Is there a gap in a chain of 4 species with biased exchange?

Each site of an infinite chain has the states |0⟩, |1⟩, |2⟩, |3⟩, and H = Σhᵢ, where hᵢ acts on 2 consecutive sites as P₁ + P₂ + P₃ + P₄ + P₅ + P₆ + P₇, with orthogonal projectors on
P₁: |01⟩ − 4|10⟩
P₂: |02⟩ − 4|20⟩
P₃: 2|03⟩ − 3|30⟩
P₄: 2|12⟩ − 3|21⟩
P₅: |13⟩ − 2|31⟩
P₆: |23⟩ − 2|32⟩
P₇: the span of |11⟩, |22⟩, |33⟩
Bound Δ, the infimum of the positive spectrum over all finite defects and domain walls between zero-energy states.

All bounds are rounded outwards (lower ones down, upper ones up). The factor after “at least” comes from the printed bounds, and is rounded down.

The moves conserve the counts N(1), N(2) and N(3). Up to period 3, the repeating pattern on which no term acts is 0.

Upper bounds. H maps a finite defect in such patterns only to other shapes and positions of it, and any positive level among these is at least Δ (z is the Bloch phase per step, tried at ±1). A search of hundreds of defects for low levels gave these examples:
- …000 1 000… only hops, in steps of 1. On it 17H = 17 − 4z − 4z⁻¹. At z = 1 this is 9/17.
- …000 3 000… only hops, in steps of 1. On it 13H = 13 − 6z − 6z⁻¹. At z = 1 this is 1/13.

On 3 sites, h₁+h₂ splits the strings on which it acts into connected classes. Those with the lowest nonzero levels are:
001 010 100 (and 1 more with this spectrum): [[1,−4,0], [−4,17,−4], [0,−4,16]]/17, eigenvalues 0, 13/17, 21/17
003 030 300: [[4,−6,0], [−6,13,−6], [0,−6,9]]/13, eigenvalues 0, 7/13, 19/13
011 101 110 (and 1 more with this spectrum): [[18,−4,0], [−4,17,−4], [0,−4,33]]/17, eigenvalues 13/17, 21/17, 2
013 031 103 130 301 310 (and 1 more with this spectrum): [[286,−442,−260,0,0,0], [−442,1224,0,0,−510,0], [−260,0,1380,−510,0,0], [0,0,−510,986,0,−442], [0,−510,0,0,830,−260], [0,0,0,−442,−260,1924]]/1105, characteristic polynomial x(x − 2)(221x² − 442x + 168)², eigenvalues 0, 0.510 (×2), 1.49 (×2), 2
033 303 330 (and 2 more with this spectrum): [[17,−6,0], [−6,13,−6], [0,−6,22]]/13, eigenvalues 7/13, 19/13, 2
113 131 311 (and 3 more with this spectrum): [[6,−2,0], [−2,5,−2], [0,−2,9]]/5, eigenvalues 3/5, 7/5, 2
123 132 213 231 312 321: [[33,−26,−30,0,0,0], [−26,65,0,0,−26,0], [−30,0,58,−26,0,0], [0,0,−26,65,0,−26], [0,−26,0,0,72,−30], [0,0,0,−26,−30,97]]/65, eigenvalues 0, 3/5 (×2), 7/5 (×2), 2

Lower bounds. Let εₘ be the least nonzero level of m consecutive terms with open ends. Terms more than 1 apart commute, so their products are ≥ 0, and ‖h‖ ≤ 1. Squaring the block and adding its translates, as Knabe did, then gives Δ ≥ (mεₘ − 1)/(m − 1). Gosset and Mozgunov's weights j(m + 1 − j) on the terms give (35/32)(ε₅ − 1/7) at m = 5. A semidefinite program also finds a γ for which H² − γH splits into positive m-term pieces and positive distant products, so Δ ≥ γ.
m | largest matrix | εₘ ≥ | in the class of | Knabe | Gosset–Mozgunov | unknowns in the program | γ | seconds
2 | 6 | 0.5102 | 013 | 0.0204 | 0.0204 | 9 | 0.0769230 | 0.08
3 | 24 | 0.3259 | 0013 | none | 0.0359 | – | not run | 0.03
4 | 60 | 0.2388 | 00013 | none | 0.0461 | – | not run | 0.07
5 | 180 | 0.1909 | 000013 | none | 0.0525 | – | not run | 0.3

A short certificate, checked exactly, is M = {h₁,h₂} + ΣᵢΣ_P aᵢ(P) Pᵢ ≥ 0, where h = ΣP:
projector | a₁, a₂ | 1 − Σa
P₁, P₂ | 2/3, 10/39 | 1/13
P₃, P₄, P₇ | 6/13, 6/13 | 1/13
P₅, P₆ | 1/3, 23/39 | 1/13
The anticommutators have total weight 1 at distance 1, as in H², and farther terms commute and have products ≥ 0. So the translates of M add up to at most H² − (1/13)H, and Δ ≥ 1/13. On each class of connected states on which a term acts, M is
001 010 100 (and 1 more with this spectrum): [[170,−836,624], [−836,4410,−4264], [624,−4264,7072]]/11271, eigenvalues 0, 0.119, 0.914
003 030 300: [[24,−60,36], [−60,150,−90], [36,−90,54]]/169, eigenvalues 0 (×2), 228/169
011 101 110 (and 1 more with this spectrum): [[6970,−4576,624], [−4576,8490,−5828], [624,−5828,29138]]/11271, eigenvalues 0.234, 0.989, 2.73
012 021 102 120 201 210: eigenvalues 0, 0.119, 0.234, 0.914, 0.989, …
013 031 103 130 301 310 (and 1 more with this spectrum): eigenvalues 0, 0.0107, 0.0126, 1.49, 1.51, …
033 303 330 (and 2 more with this spectrum): [[206,−138,36], [−138,150,−168], [36,−168,366]]/169, eigenvalues 0, 228/169, 38/13
111 (and 2 more with this spectrum): 38/13
113 131 311 (and 1 more with this spectrum): [[955,−698,156], [−698,837,−832], [156,−832,2270]]/975, eigenvalues 0.0625, 1.27, 2.83
123 132 213 231 312 321: eigenvalues 0, 0.0252, 0.0625, 1.22, 1.27, …
133 313 331 (and 1 more with this spectrum): [[905,−598,156], [−598,687,−932], [156,−932,2470]]/975, eigenvalues 0.00735, 1.14, 3.02

The certificate meets the last defect's level, so Δ = 1/13 exactly. The level ε₅ exceeds Δ by a factor of at least 2.4.